¹³⁶Xe in the g7/2–d5/2–d3/2–h11/2–s1/2 shell model with a Gaussian force

¹³⁶Xe is modelled as four protons outside an inert ¹³²Sn core, in the finite basis of the orbits 0g7/2, 1d5/2, 1d3/2, 0h11/2 and 2s1/2 at ε = 0, 1, 2.4, 2.8 and 3 MeV. They interact only through the force v exp(−r₁₂²/(0.8 b)²), for oscillator orbitals of length b, with v = −32 MeV in spin singlets and −8 MeV in triplets. Bound the ground-state energy E, the lowest of 2,894 levels.

Bounds are rounded outwards (lower ones down, upper ones up). Gaps come from the printed numbers.

Some diagonal elements of the interaction V, in MeV:
g7/2–g7/2, J = 0, 2, 4, 6: −1.23, −0.50, −0.26, −0.16
g7/2–d5/2, J = 1…6: −0.21, −0.19, −0.11, −0.19, −0.10, −0.53
g7/2–d3/2, J = 2…5: −0.60, −0.15, −0.21, −0.12
d5/2–d5/2, J = 0, 2, 4: −1.12, −0.42, −0.24
d5/2–d3/2, J = 1…4: −0.17, −0.28, −0.08, −0.71
d3/2–d3/2, J = 0, 2: −0.80, −0.26
Between J = 0 pairs in g7/2, d5/2, d3/2, h11/2, s1/2, V ≈ [−1.23, −0.40, −0.38, −0.85, −0.19; −0.40, −1.12, −0.78, −0.54, −0.40; −0.38, −0.78, −0.80, −0.39, −0.33; −0.85, −0.54, −0.39, −1.29, −0.24; −0.19, −0.40, −0.33, −0.24, −1.03].

Average over all determinants of (g7/2)⁴. Pair counts times means of the unrounded V are 6·(−0.292) for g7/2–g7/2. With Σε = 0, this centroid gives E ≤ −1.75.

H is the sum over 6 pairs of V + (ε₁ + ε₂)/3, whose lowest eigenvalues are at least −2.124 (J = 0⁺), −0.840 (J = 2⁺), −0.526 (J = 0⁺) and −0.410 (J = 4⁺). So E ≥ 6·(−2.124) ≥ −12.75. By Yang's bound one pair state holds at most 4·30/(2·32) = 15/8 pairs, so filling the multiplets gives E ≥ (15/8)·(−2.124) + (33/8)·(−0.840) ≥ −7.45.

Minimizing ⟨H⟩ over two-body density matrices that obey necessary conditions gives a lower bound. Coupled to good angular momentum, the matrix has 160 entries. D, Q and G require ⟨O†O⟩ ≥ 0 for O = aa, a†a† and a†a, and T1 and T2 require ⟨O†O + OO†⟩ ≥ 0 for a†a†a† and a†a†a, in blocks labelled by the rank and parity of O. Where a row's optimum clearly violates a block not yet imposed, one is named.
conditions | blocks, largest size | E ≥ | gap | violated eigenvalue | time
D | 17, 9 | −12.7429 | 499% | G(1⁺): −0.53 | 40 ms
DQ | 34, 9 | −12.7429 | 499% | G(1⁺): −0.53 | 80 ms
DG | 37, 14 | −3.6333 | 2.6% | T2(3/2⁺): −0.014 | 0.1 s
DQG | 54, 14 | −3.6333 | 2.6% | T2(3/2⁺): −0.014 | 0.2 s
+T1 | 81, 37 | −3.6333 | 2.6% | T2(3/2⁺): −0.014 | 1 s
+T2 | 112, 118 | −3.5956 | 0.52% | – | 16 s
From above, Hartree–Fock (0.1 s) gives −2.2351, seniority 0 (14 states, 10 ms) gives −3.5768 and diagonalization in the better parity sector (1,504 states, 40 ms) gives −3.5860. So −3.5956 ≤ E ≤ −3.5860 MeV, with the lower bound from the +T2 row, whose own certificate isn't printed. Gaps to that upper bound are shares of 1.8360 MeV, the trial state's gain below the centroid.

In the trial state, the DQG certificate's squares make up its gap of 0.0473 MeV (D 69%, G 31%). Of its 20 G blocks, these matter most. Listed, from unrounded values, are the lowest eigenvalue at the DQ optimum, the MeV lost if the block is dropped, its squares' value in the trial state, and the main transitions in its leading square.
block | eigenvalue | loss | value | transitions
(1⁺) | −0.53 | 0.44 | 0.002 | 87% h11/2→h11/2, 6% d5/2→d5/2
(5⁺) | −0.53 | 0.15 | 0.002 | 96% h11/2→h11/2
(3⁺) | −0.53 | 0.11 | 0.002 | 33% g7/2→g7/2, 28% h11/2→h11/2, 12% d3/2→g7/2
(2⁻) | −0.20 | 0.043 | 0.002 | 97% h11/2→g7/2
(2⁺) | −0.39 | 0.027 | 0.005 | 42% d3/2→g7/2, 31% d5/2→g7/2, 8% s1/2→d5/2
(4⁻) | −0.20 | 0.0061 | <0.001 | 34% h11/2→g7/2, 33% h11/2→d3/2, 22% d3/2→h11/2
(4⁺) | −0.39 | 0.0057 | 0.001 | 45% s1/2→g7/2, 24% d3/2→d5/2, 18% d5/2→g7/2

The orbits' occupations (uncertified), and the number of pairs in the fullest J = 0 state, with I the total spin:
optimum | g7/2 | d5/2 | d3/2 | h11/2 | s1/2 | pairs | ⟨I²⟩
DQ | 2.10 | 0.88 | 0.33 | 0.58 | 0.11 | 6.00 | −125.6
DQG | 3.47 | 0.33 | 0.06 | 0.12 | 0.02 | 1.59 | 0.0
+T1 | 3.47 | 0.33 | 0.06 | 0.12 | 0.02 | 1.59 | 0.0
+T2 | 3.51 | 0.30 | 0.05 | 0.12 | 0.01 | 1.60 | 0.05
Hartree–Fock | 3.98 | 0.01 | 0.01 | 0 | <0.001 | 0.50 | 12.1
seniority 0 | 3.53 | 0.28 | 0.05 | 0.12 | 0.01 | 1.61 | 0
diagonalization | 3.52 | 0.29 | 0.05 | 0.12 | 0.01 | 1.60 | 0

Neighbouring nuclei, with the same H, have these two lower bounds and upper bound:
nucleus | DQG | +T2 | E ≤
¹³⁴Te | −1.54 | −1.54 | −1.53
¹³⁵I | −2.52 | −2.51 | −1.77
¹³⁶Xe | −3.64 | −3.60 | −3.58
¹³⁷Cs | −4.89 | −4.82 | −4.04
¹³⁸Ba | −6.27 | −6.16 | −6.12
Removing a proton from ¹³⁶Xe changes E by 1.07 to 1.83 MeV. E(¹³⁵I) + E(¹³⁷Cs) − 2E(¹³⁶Xe) is between −0.17 and 1.39, which leaves its sign open.